Temple and Lehmann bounds for a Coulomb-plus-two-thirds-power potential for bottom–charm mesons in the s wave

In the continuum in three dimensions, H = −0.4∇² + V(r), in GeV and GeV⁻¹, for a reduced mass of 1.25, with V(r) = −0.4/r + 0.4r^(2/3). Bound the lowest level E with ℓ = 0, using N-term polynomials in r times r e^(−r) or in r² times r e^(−0.3r²) as reduced radial functions. Errors are relative to the kinetic energy.

Bounds are rounded outwards (lower ones down, upper ones up), and Temple's parameter ρ is rounded down. Errors and the gap come from the printed numbers.

Temple's bound, E ≥ ⟨H⟩ − σ²/(ρ − ⟨H⟩) with σ² = ⟨H²⟩ − ⟨H⟩², follows from (H − E)(H − ρ) ≥ 0. It needs a ρ above ⟨H⟩ and no higher than the rest of this sector's spectrum. Interval arithmetic shows V ≥ 1.1437 − 1.428/r. That Coulomb potential, a constant plus 0.4[−b/r] with b = 3.57, adds 0.4[−b²/(2n + 2)²] to that constant for n nodes. It therefore has its second level at 1.1437 + 0.4[−(3.57/4)²] ≈ 0.8251, so take ρ = 0.82. For reference, node counting gives 0.490569478 < E < 0.490569479, with a kinetic energy near 0.355. The tables give the N-term Ritz upper bound, that state's variance and Temple bound, and Lehmann's lower bound. Brackets give errors from the middle of the node count's interval.

For u = r e^(−r), Hu/u = 0.4/r − 0.4 + 0.4r^(2/3). ⟨1/r⟩ = 1 and ⟨r^(2/3)⟩ ≈ 1.263764, so ⟨H⟩ ≈ 0.505506. The square is 0.16/r² − 0.32/r + 0.32/r^(1/3) + 0.16 − 0.32r^(2/3) + 0.16r^(4/3), so ⟨H²⟩ ≈ 0.3200000 − 0.3200000 + 0.3033034 + 0.1600000 − 0.4044046 + 0.2940034 ≈ 0.352902 and σ² ≈ 0.09737. Temple subtracts 0.09737/0.3145 ≈ 0.3096.
With u normalized and ru added, the matrices of 1, H and H² are S ≈ [[1, 1.5], [1.5, 3]], H ≈ [[0.505506, 0.72676], [0.72676, 1.96244]] and G ≈ [[0.352902, 0.161105], [0.161105, 1.86415]]. From the unrounded entries, Ritz's equation is λ² − 1.73157λ + 0.618459 ≈ 0. Lehmann's bound, the best Temple bound in the span, is the root below ρ of det(G − ρH − λ(H − ρS)), here λ² − 5.03438λ + 2.11627 ≈ 0.
N | Ritz | its σ² | its Temple bound | Lehmann
1 | 0.506 (4.3%) | 0.0974 | 0.195 (83%) | 0.195 (83%)
2 | 0.504 (3.8%) | 0.0629 | 0.304 (53%) | 0.462 (8.0%)
3 | 0.49177 (0.34%) | 0.00269 | 0.4835 (2.0%) | 0.4881 (0.70%)
4 | 0.490641 (0.020%) | 0.00124 | 0.4868 (1.1%) | 0.48972 (0.24%)
6 | 0.4905793 (0.0028%) | 0.0000633 | 0.49038 (0.053%) | 0.490521 (0.014%)
8 | 0.49056978 (0.000085%) | 0.0000128 | 0.490530 (0.011%) | 0.4905627 (0.0019%)
At N = 8 (0.1 s), the Ritz state's innermost 1% of probability carries 90% of σ², and its outermost 1% carries 1%. The node count's ρ = 1.038 would take Lehmann's bound to 0.4905667 (0.00078%).

For u = r e^(−0.3r²), Hu/u = −0.4/r + 0.72 + 0.4r^(2/3) − 0.144r². ⟨1/r⟩ = 0.4√15/√π ≈ 0.874039, ⟨r^(2/3)⟩ ≈ 1.25845 and ⟨r²⟩ = 5/2 = 2.5, so ⟨H⟩ ≈ 0.513764. The square is 0.16/r² − 0.576/r − 0.32/r^(1/3) + 0.5184 + 0.576r^(2/3) + 0.1152r + 0.16r^(4/3) − 0.20736r² − 0.1152r^(8/3) + 0.020736r⁴, so ⟨H²⟩ ≈ 0.1920000 − 0.5034463 − 0.2961227 + 0.5184000 + 0.7248663 + 0.1678154 + 0.2746867 − 0.5184000 − 0.4429738 + 0.2160000 ≈ 0.332826 and σ² ≈ 0.06887. Temple subtracts 0.06887/0.3062 ≈ 0.2249.
Adding r²u gives S ≈ [[1, 2.5], [2.5, 10.4167]], H ≈ [[0.513764, 1.25541], [1.25541, 8.07096]] and G ≈ [[0.332826, 0.705391], [0.705391, 8.05103]]. From the unrounded entries, Ritz's equation is λ² − 1.71495λ + 0.616922 ≈ 0. Lehmann's is λ² − 1.87207λ + 0.475668 ≈ 0.
N | Ritz | its σ² | its Temple bound | Lehmann
1 | 0.514 (6.6%) | 0.0689 | 0.288 (57%) | 0.288 (57%)
2 | 0.514 (6.6%) | 0.0671 | 0.294 (55%) | 0.303 (53%)
3 | 0.4976 (2.0%) | 0.0509 | 0.339 (43%) | 0.369 (34%)
4 | 0.4968 (1.8%) | 0.0501 | 0.341 (42%) | 0.369 (34%)
6 | 0.4938 (0.91%) | 0.0435 | 0.360 (37%) | 0.387 (29%)
8 | 0.4927 (0.60%) | 0.0392 | 0.372 (33%) | 0.396 (27%)
At N = 8 (0.2 s), the Ritz state's innermost 1% of probability carries 82% of σ², and its outermost 1% carries 1%.

With ρ = 0.82, the tables give at best 0.4905627 ≤ E ≤ 0.49056978, a gap of 0.0020%.